Frustrated O(6) quantum rotors on the triangular lattice

Each site of the infinite triangular lattice has a unit vector n with 6 components, whose squared angular momentum L² has levels l(l + 4). A site has 6 neighbours.
H = ½ Σ L_i² + 16 Σ_⟨ij⟩ n_i·n_j.
Bound the ground-state energy per site, e.

Bounds are rounded outwards (lower ones down, upper ones up). Gaps come from the printed bounds.

Write the coupling as −48n·γn, where the matrix γ has −1/6 on bonds. Since (Σ n)² ≥ 0 on each triangle, −1 ≤ γ ≤ 1/2, and dropping L² gives e ≥ −24. Next give each bond the share |γ_ij| of its ends' kinetic energy. Its ground state is rotation invariant, and there it is |γ_ij| times the pendulum L² − 96 cos θ, with cos θ = −n_i·n_j, which is tridiagonal on the zonal harmonics C_l, since cos θ C_l = ((l + 4)C_(l+1) + l C_(l−1))/(2l + 4). Its off-diagonal entries are negative, so putting any positive numbers in place of the C_l bounds it by the least ratio of a row's value to its C_l. Successive ratios C_l/C_(l−1) = 0.677, 0.585, 0.506, 0.439, 0.383, 0.337, 0.31, 0.37, 1, 1, … give at least −65.46. The shares add up to ½ per site, so e ≥ −32.730.

Completing a square gives L_i² ≥ div F_i − F_i² for any tangent field F_i. For a matrix B = b(γ), let F_i be the part of (Bn)_i tangent to the sphere, and s = n_i·(Bn)_i. Then L_i² ≥ 5(B_ii − s) + s² − (Bn)_i², and s² − 5s ≥ −25/4. What is left of H is a quadratic form in unit vectors, which its extreme eigenvalue bounds, so
e ≥ (5/2) tr b − 25/8 − ½ max(b² + 96γ),
with the trace taken per site and the maximum over −1 ≤ γ ≤ 1/2. Closed walks give tr γ² = 6/6² = 1/6, tr γ³ = −12/6³ = −1/18, tr γ⁴ = 90/6⁴, tr γ⁵ = −360/6⁵ and tr γ⁶ = 2040/6⁶, while tr γ = 0.
b = 5.23 − 6.9γ has tr b = 5.23 and b² + 96γ = 27.3529 + 23.826γ + 47.61γ² ≤ 51.169, so e ≥ −15.635.
b = 6.7 − 8.59γ − 4.87γ² has tr b ≈ 5.88833 and b² + 96γ = 44.89 − 19.106γ + 8.5301γ² + 83.6666γ³ + 23.7169γ⁴ ≤ 49.411, so e ≥ −13.110.
b = 6.96 − 7.45γ − 7γ² − 4.62γ³ has tr b = 6.05 and b² + 96γ = 48.4416 − 7.704γ − 41.9375γ² + 39.9896γ³ + 117.838γ⁴ + 64.68γ⁵ + 21.3444γ⁶ ≤ 48.824, so e ≥ −12.412.
The spherical model's b = √(48 − 96γ) has tr b ≥ 6.2967 by Gauss quadrature, so e ≥ −11.384.

From above, independent rotors with |ψ|² = exp(κ cos θ), about axes that sum to zero on each triangle, have ⟨cos θ⟩ = m(κ) = I₃(κ)/I₂(κ) and energy (5/8)κm − 24m². At κ = 12, m = 0.8058 and e ≤ −9.540.

The table collects the lower bounds, by the degree of b. Gaps to −9.540 are relative to the best trial state's |e|, 9.540.
method | e ≥ | gap | seconds
single bonds | −32.730 | 243% | –
degree 1 | −15.635 | 64% | 0.005
degree 2 | −13.110 | 37% | 0.009
degree 3 | −12.412 | 30% | 0.01
degree 5 | −11.764 | 23% | 0.03
degree 8 | −11.508 | 21% | 0.1
square root | −11.384 | 19% | 0.08
So −11.384 ≤ e ≤ −9.540. Second-order perturbation theory gives −(3 × 256)/30 ≈ −25.600, below the proved floor.

With N components, the coupling scaled as N(N − 1), and the better lower bound's gap relative to the size of the upper bound:
N | factor | e ≥ (bonds) | e ≥ (square root) | e ≤ | state | gap
2 | 1/15 | −2.340 | −0.913 | −0.764 | product | 20%
3 | 0.2 | −6.77 | −2.49 | −2.08 | product | 20%
5 | 2/3 | −21.95 | −7.72 | −6.47 | product | 19%
9 | 2.4 | −77.73 | −26.59 | −22.26 | product | 19%
16 | 8 | −256.89 | −86.56 | −72.42 | product | 20%
32 | 496/15 | −1056.00 | −352.49 | −294.72 | product | 20%